Cutting planes from counting electrons and coupling spins: three empty orbitals and three lone pairs of BSe⁺ at 3.30 Å

BSe⁺, with its nuclei 3.30 Å apart along z. We keep 6 electrons in 6 localized RHF/def2-TZVP orbitals, and freeze the other 32. Filled in the mean field: 1 = s(B), 2 = px(Se), 3 = py(Se). Empty: 4 = px(B), 5 = py(B), 6 = pz(Se).

H = Σ h_pq E_pq + ½ Σ (pq|rs)(E_pq E_rs − δ_qr E_ps), where E_pq = a_p†a_q + b_p†b_q, and a and b annihilate up and down electrons. Our bounds are for this finite model, defined by these rounded integrals, with h_pq = h_qp, (pq|rs) = (qp|rs) = (rs|pq) and all others zero. All energies are in millihartree.
h11 = −2020, h22 = −1990, h33 = −1990, h44 = −1741, h55 = −1741, h66 = −2020, h16 = 16, h24 = 25, h35 = 25
(11|11) = 501, (11|22) = 162, (11|33) = 162, (11|44) = 468, (11|55) = 468, (11|66) = 169, (22|22) = 417, (22|33) = 371, (22|44) = 160, (22|55) = 159, (22|66) = 378, (33|33) = 417, (33|44) = 159, (33|55) = 160, (33|66) = 378, (44|44) = 474, (44|55) = 425, (44|66) = 165, (55|55) = 474, (55|66) = 165, (66|66) = 431
(12|12) = 1, (13|13) = 1, (14|14) = 97, (15|15) = 97, (16|16) = 3, (23|23) = 23, (24|24) = 7, (25|25) = 1, (26|26) = 25, (34|34) = 1, (35|35) = 7, (36|36) = 25, (45|45) = 24, (46|46) = 1, (56|56) = 1
(11|16) = 22, (11|24) = 30, (11|35) = 30, (22|16) = −10, (22|24) = −30, (22|35) = −24, (33|16) = −10, (33|24) = −24, (33|35) = −30, (44|16) = 20, (44|24) = 31, (44|35) = 26, (55|16) = 20, (55|24) = 26, (55|35) = 31, (66|16) = −12, (66|24) = −24, (66|35) = −24
(12|14) = 9, (12|26) = −1, (12|46) = 1, (13|15) = 9, (13|36) = −1, (13|56) = 1, (14|26) = −2, (14|46) = 7, (15|36) = −2, (15|56) = 7, (16|24) = 3, (16|35) = 3, (23|25) = −3, (23|34) = −3, (23|45) = 1, (24|35) = 6, (25|34) = 1, (25|45) = 2, (26|46) = −3, (34|45) = 2, (36|56) = −3

How far can a lower bound on the energy E of the lowest singlet be raised by linear inequalities that can be derived by hand, with no new matrix conditions? The variational 2-RDM (two-electron reduced density matrix) lower bound, or bootstrap, is a semidefinite program. Its unknowns are the one- and two-body moments (expectation values), and it minimizes ⟨H⟩ under conditions that the true state meets. The moments that it finds, the minimizer, need not be those of any state. They can be taken real, and averaged over spin rotations and the changes of orbitals' signs that leave H unchanged. We start with the sum rules ⟨N⟩ = 6, ⟨E_pq N⟩ = 6⟨E_pq⟩ and ⟨S²⟩ = 0, and with ⟨O†O⟩ ≥ 0 for every O that removes two electrons (the P condition), adds two (Q) or moves one (G). At each step we try several further conditions, and keep the cheapest that gains at least half as much as the best.

For orbital 1, say, α1 = a1†a1, β1 = b1†b1, α1′ = 1 − α1, n1 = E11, m1 = 2 − n1, S1 is its spin, and z1, s1 and d1 project on zero, single and double occupation. A configuration lists the number of electrons in each orbital. The upper bound comes from a truncated configuration-interaction (CI) trial state, here CI with no singly occupied orbital (DOCI), at −7993.820. Its main configurations, with their weights rounded down, are 222000 62.9%, 220002 15.6%, 202002 15.6%, 022200 1.9%, 022020 1.9%, 020202 0.47%. We build several such states with the help of full CI, which is affordable here, and pick one with a small error. Full CI also guides the search, by showing how much is left to gain. Numbers are computed in floating point unless they are called proved. Proved bounds are rounded outwards. Unproved energies and gains can be off by 1 in their last digit, as we round them so that they add up. Working uses the printed numbers, an expectation value given without working uses the unrounded moments, and a 0 may be a small number rounded.

Step 1. P, Q and G give −8020.033, which leaves a gap of 26.213. We show a few of the moments, rounded, in units of 10⁻³. We mostly pick ones that differ a lot from the trial state's, or that a test below depends on.
moment | meaning | trial state | minimizer
n4 | electrons in px(B) | 57 | 225
n5 | electrons in py(B) | 57 | 225
z1 | s(B) empty | 57 | 80
m1n4 | holes in s(B) times electrons in px(B) | 114 | 220
m1n5 | holes in s(B) times electrons in py(B) | 114 | 220
S1·S6 | spin correlation of s(B) and pz(Se) | 0 | −21
E42 | an electron from px(Se) to px(B) | 0 | 50
Against the trial state, the minimizer changes the terms of H that move no electrons by −1.32. Among the others, it saves most on moving an electron from px(Se) to px(B) (−7.21), then an electron from py(Se) to py(B) (−7.21), then a pair from s(B) to px(B) (−3.81).
With K = n4 + n5 + n6 electrons excited, ⟨K(K − 1)⟩/⟨K⟩ would be 1 for double excitations alone. It is 1.19 in the trial state and 1.51 in the minimizer, whose excitations come in larger bunches.

To find the numbered tests, we scan thousands of simple inequalities at the minimizer, and pick a few that it breaks, favouring short ones with a large estimated gain.

(1) X = β4 + β5 − α1′ takes integer values, so X(X − 1) ≥ 0.
⟨½X(X − 1)⟩ = ⟨α1′ − α1′β4 − α1′β5 + β4β5⟩ = 85 − 60 − 60 + 9 = −26, which is impossible. The trial state gives 0.

(2) The spin of s(B) can't pair fully with px(Se), py(Se) and pz(Se) at once. They have spin j ≤ 3/2, and its product with a spin ½ is at least −(j + 1)/2. So S1·(S2 + S3 + S6) ≥ −(5/4) s1.
⟨(5/4) s1 + S1·S2 + S1·S3 + S1·S6⟩ = (5/4)(10) + (−8) + (−8) + (−21) = −24.5, which is impossible. The trial state gives 0.

(3) X = n4 + n5 − m1, the electrons in s(B), px(B) and py(B) less 2, takes integer values, so X² ≥ X.
⟨X⟩ = ⟨n4 + n5 − m1⟩ = 225 + 225 − 171 = 279
⟨X²⟩ = ⟨m1 + n4 + n5 + 2 z1 + 2 d4 + 2 d5 − 2 m1n4 − 2 m1n5 + 2 n4n5⟩ = 171 + 225 + 225 + 2(80) + 2(40) + 2(40) − 2(220) − 2(220) + 2(29) = 119
⟨½X(X − 1)⟩ = ½(119) − ½(279) = −80, which is impossible. The trial state gives 0.1.

A condition's cost is its number of Lagrange multipliers: one for an equation or inequality, and r(r + 1)/2 for each spin block with r rows, which makes 2034 for P, Q and G. Its gain is the rise in the bound when we add it and solve again.
condition | cost | gain
(1) alone | 1 | 6.590
(2) alone | 1 | 3.729
(3) alone | 1 | 9.980
(3) for every choice of orbitals | 20 | 9.980
(1) for every choice of orbitals | 60 | 6.591
We keep (3) alone, and the gap falls to 16.233.

Step 2.
moment | meaning | trial state | minimizer
z1 | s(B) empty | 57 | 83
S1·S5 | spin correlation of s(B) and py(B) | 0 | 15
S2·S4 | spin correlation of px(Se) and px(B) | 0 | −89
E42 | an electron from px(Se) to px(B) | 0 | 35
E41² | a pair from s(B) to px(B) | −328 | −382
⟨K(K − 1)⟩/⟨K⟩ is 1.67, against 1.19 in the trial state.

(4) W = S1·S2 − 3 S1·S5 vanishes unless s(B) has an unpaired electron. If only orbital 2 has one too, W ≥ −¾, and if only 5 has, W ≥ −¾. If both have, W is −½ in the quartet and ½ ± ½√13 in the doublets. So, rounding down, W ≥ −(11/8) s1.
⟨(11/8) s1 + S1·S2 − 3 S1·S5⟩ = (11/8)(11) + (−15) − 3(15) ≈ −45, which is impossible. The trial state gives 0.

(5) Let F be the part of H on s(B), px(B) and py(B), with the mean field of electrons outside (2 in orbital 2, 2 in orbital 3), which makes h11 = −1374, h44 = −1111, h55 = −1111, h14 = 0, h15 = 0 and h45 = 0.
Diagonalizing it for each number of electrons and spin that can occur there, and rounding down to eighths, shows that F is at least: (0, 0) 0, (1, ½) −1374, (2, 0) −2280.875, (2, 1) −2114, (3, ½) −2537.75, (3, 3/2) −2453, (4, 0) −2342, (4, 1) −2390, (5, ½) −1763, (6, 0) −735.
With X = n1 + n4 + n5 − 2 and T = S1 + S4 + S5, it follows that F ≥ L = −2280.875 − 473 X + 195 X² + 28 T². This is a subsystem constraint.
As plain numbers, the minimizer has ⟨F⟩ = −2341.97, ⟨X⟩ = 0.2173, ⟨X²⟩ = 0.2173 and ⟨T²⟩ = 0.2608, so ⟨F − L⟩ = −2341.97 + 2280.875 + 473(0.2173) − 195(0.2173) − 28(0.2608) ≈ −7.99, which is impossible. The trial state gives 0.09.

(6) The spin of py(B) can couple to s(B) only while that holds one electron, and S1·S5 is −¾ in a singlet and ¼ in a triplet. So S1·S5 ≤ ¼ s1.
⟨¼ s1 − S1·S5⟩ = ¼(11) − 15 = −12.25, which is impossible. The trial state gives 0.

A triangle inequality says that the probabilities of an occupation pattern on three spin orbitals and of its opposite have a nonnegative sum.
condition | cost | gain
(4) alone | 1 | 0.648
(5) alone | 1 | 1.929
(6) alone | 1 | 0.686
(1) alone | 1 | 0.441
(4), (5) and (6) | 3 | 2.076
(6) for every choice of orbitals | 30 | 2.650
(1) for every choice of orbitals | 60 | 0.625
(4) for every choice of orbitals | 120 | 2.171
all triangle inequalities | 440 | 0.709
The last addition has cut the gain of (1) from 6.590 to 0.441. We keep (5) alone, and the gap falls to 14.304.

Step 3.
moment | meaning | trial state | minimizer
d5 | py(B) doubly occupied | 29 | 49
S2·S4 | spin correlation of px(Se) and px(B) | 0 | −101
S3·S5 | spin correlation of py(Se) and py(B) | 0 | −101
E42 | an electron from px(Se) to px(B) | 0 | 78
E53 | an electron from py(Se) to py(B) | 0 | 78
⟨K(K − 1)⟩/⟨K⟩ is 1.51, against 1.19 in the trial state.

(7) The spin of py(Se) can couple to py(B) only while that holds one electron. So S3·S5 ≥ −¾ s5.
⟨¾ s5 + S3·S5⟩ = ¾(92) + (−101) = −32, which is impossible. The trial state gives 0.

condition | cost | gain
(7) alone | 1 | 0.188
(7) for every choice of orbitals | 30 | 0.388
(6) for every choice of orbitals | 30 | 0.733
(4) for every choice of orbitals | 120 | 0.493
We keep (6) for every choice of orbitals, and the gap falls to 13.571.

Step 4.
moment | meaning | trial state | minimizer
d4 | px(B) doubly occupied | 29 | 44
d5 | py(B) doubly occupied | 29 | 44
S2·S4 | spin correlation of px(Se) and px(B) | 0 | −94
S3·S5 | spin correlation of py(Se) and py(B) | 0 | −94
E42 | an electron from px(Se) to px(B) | 0 | 88
Against the trial state, the minimizer changes the terms of H that move no electrons by +25.78. Among the others, it saves most on moving an electron from px(Se) to px(B) (−16.20), then an electron from py(Se) to py(B) (−16.20), then an electron from s(B) to pz(Se) (−5.24).
⟨K(K − 1)⟩/⟨K⟩ is 1.39, against 1.19 in the trial state.

(8) The spin of px(Se) can couple to px(B) only while that holds one electron. So S2·S4 ≥ −¾ s4.
⟨¾ s4 + S2·S4⟩ = ¾(85) + (−94) ≈ −30, which is impossible. The trial state gives 0.

(9) W = 3 S3·S5 + S5·S6 vanishes unless py(B) has an unpaired electron. If only orbital 3 has one too, W ≥ −9/4, and if only 6 has, W ≥ −¾. If both have, W is 1 in the quartet and −1 ± ½√7 in the doublets. So, rounding down, W ≥ −(19/8) s5.
⟨(19/8) s5 + 3 S3·S5 + S5·S6⟩ = (19/8)(85) + 3(−94) + 8 ≈ −72, which is impossible. The trial state gives 0.

condition | cost | gain
(8) alone | 1 | 0.266
(9) alone | 1 | 0.264
(8) and (9) | 2 | 0.517
(8) for every choice of orbitals | 30 | 0.561
(7) for every choice of orbitals | 30 | 0.561
(9) for every choice of orbitals | 120 | 0.590
(4) for every choice of orbitals | 120 | 0.081
all triangle inequalities | 440 | 0.613
We keep (8) and (9), and the gap falls to 13.054.

In one more step we solve with 6 conditions, but the one that we would keep narrows the gap by under 1%. We stop without it.

Erdahl's T1 condition is ⟨O†O + OO†⟩ ≥ 0 for any sum O of products of three annihilators. The three-body terms cancel. T2 is like T1, but for products of a creator followed by two annihilators. T2′ extends T2 by letting each of its two squares add its own single annihilators, on any of the same orbitals, to O.
These four additions cost 34, and close 50% of the gap. Leaving out each addition in turn would lose 8.896, 0.022, 0.862 and 0.517. For comparison, P, Q and G would leave 9.939 with all of T1 at a cost of 2695, or 14.522 with all of T2′ at a cost of 30201. On top of all of T2′, our inequalities would still gain 10.623, so it doesn't imply them all.

For the conditions that we kept, the Lagrange multipliers write H as a constant plus terms with nonnegative expectation values (a sum-of-squares certificate, too long to print). Rounding them and the trial state, checking in exact arithmetic and rounding the result outwards proves −8006.875 ≤ E ≤ −7993.820.
Evaluating the certificate in the trial state shows where the remaining gap is, rounded so as to add up: 1.018 in P, 2.225 in Q, 9.775 in G, 0.027 in (3) and 0.009 in (5). The other conditions have under 0.001 each. Full CI gives −7994.816, so 0.996 of the gap is the trial state's own error.